How a potential on P polarizes the rest of HPCl⁺

HPCl⁺ lies in the yz plane, with z pointing from P to Cl and H on the +y side. It has P–H = 1.44 Å, P–Cl = 1.96 Å and ∠HPCl = 97°. Ĥ is the Coulomb Hamiltonian of 12 electrons (20 more are frozen) in 9 orbitals: 9a′² 10a′² 11a′² 12a′² 3a″² 13a′² of Hartree–Fock (RHF) in cc-pVDZ, and the 3 virtual combinations closest to the STO-3G space. Its rounded integrals define a finite-basis problem, not the continuum one. Energies are in Eh, with totals counted from E(RHF) = −800.489 Eh. The Fock levels are 9a′ −1.416 (80% on Cl), 10a′ −1.083 (58% on P), 11a′ −0.846 (46% on Cl), 12a′ −0.779 (65% on Cl), 3a″ −0.756 (87% on Cl), 13a′ −0.682 (46% on Cl), 4a″ −0.238 (87% on P), 14a′ −0.012 (65% on P) and 15a′ 0.123. Percentages are uncertified weights of orbitals on atoms and, below, of vectors in excitations i → a of the RHF determinant (only the largest are listed).

ψ is the lowest of 1316 ¹A′ states (in Cs), with energy E₀. Let O_b be the number of valence electrons on atom b, in Löwdin-orthogonalized projections of the valence STO-3G functions. Adding −εO_a to Ĥ, where a is P, changes ⟨O_b⟩ by εR_b to first order. Bound R_b, first when b is H. Bounds are rounded outwards. Widths are taken from the printed bounds; other table entries, intermediate steps and diagnostics use unrounded values.

As an exception, the self-response's ratio to the uncoupled one comes from the printed numbers. Its range is rounded outwards.

R_b = 2⟨f|K⁻¹|g⟩, where K = Ĥ − E₀, and f and g are the parts of O_aψ and O_bψ orthogonal to ψ. An untimed diagonalization, then verified, supplies ψ and the gap in K ⪰ Δ for each symmetry in which f has a part:
symmetry | states | lowest state | Δ | f consists of | ‖f‖ | ‖g‖ | ⟨f, g⟩
¹A′ | 1315 | 79% 3a″ → 4a″ | 0.237 | 18% 3a″ → 4a″ and 16% 10a′ → 15a′ | 0.9247 | 0.6284 | −0.3648

For any x and y, with residuals r = f − Kx and s = g − Ky, J = ⟨f, y⟩ + ⟨x, s⟩ is off by ⟨r|K⁻¹|s⟩. As ‖2K⁻¹ − 1/Δ‖ ≤ 1/Δ, R_b lies in 2J + (⟨r, s⟩ ± ‖r‖‖s‖)/Δ (Barnsley–Robinson). With x = y = 0 this is (−0.3648 ± 0.9247×0.6284)/0.237 ≈ [−4.00, 0.92]. Taking x = f/ω, with f's mean excitation energy ω = 0.757, and y likewise, gives −0.9012 + (−0.01246 ± 0.2970×0.1236)/0.237 ≈ [−1.11, −0.79]. Later rows make J stationary in larger spaces: the span of O_cψ over all atoms c, or excitations of the determinant. Widths are relative to the uncertified R_b = −0.909.
x and y | dimension | ms | 2J | centre shift | ± | R_b | relative width | R_a
x = y = 0 | 0 | 5 | 0 | −1.539 | 2.452 | [−4.00, 0.92] | 541% | [0.00, 7.22]
x ∝ f, y ∝ g | 1 | 8 | −0.901 | −0.053 | 0.155 | [−1.11, −0.79] | 35% | [2.25, 3.01]
span of all O_cψ | 2 | 8 | −0.897 | −0.035 | 0.151 | [−1.09, −0.78] | 34% | [2.26, 3.04]
singles | 11 | 17 | −0.809 | −0.381 | 0.846 | [−2.04, −0.34] | 187% | [2.05, 5.51]
up to doubles | 105 | 16 | −0.803 | −0.398 | 0.652 | [−1.86, −0.54] | 145% | [2.28, 4.58]
up to triples | 395 | 18 | −0.903 | −0.036 | 0.083 | [−1.03, −0.85] | 20% | [2.57, 3.04]
up to quadruples | 890 | 43 | −0.908 | −0.0073 | 0.0122 | [−0.928, −0.903] | 2.8% | [2.617, 2.677]
up to quintuples | 1215 | 69 | −0.90918 | −0.00047 | 0.00067 | [−0.9104, −0.9089] | 0.17% | [2.6221, 2.6301]

The 2 vectors made from the correlated ψ give an interval 4.3 times narrower than the 105 excitations of the determinant.

For all atoms, beside the uncertified sum over uncoupled RHF orbitals:
b | bonds from P | ⟨f, g⟩ | uncoupled | x ∝ f, y ∝ g | span of all O_cψ | up to quintuples | first of all the trial spaces to fix the sign
P | 0 | 0.8551 | 2.816 | [2.25, 3.01] | [2.26, 3.04] | [2.6221, 2.6301] | x ∝ f, y ∝ g
Cl | 1 | −0.4902 | −1.837 | [−2.09, −1.33] | [−2.11, −1.33] | [−1.7200, −1.7129] | x ∝ f, y ∝ g
H | 1 | −0.3648 | −0.980 | [−1.11, −0.79] | [−1.09, −0.78] | [−0.9104, −0.9089] | x ∝ f, y ∝ g

The signs provably alternate with the number of bonds. By the best bounds on R_a, the self-response is 0.93 to 0.94 times the uncoupled one.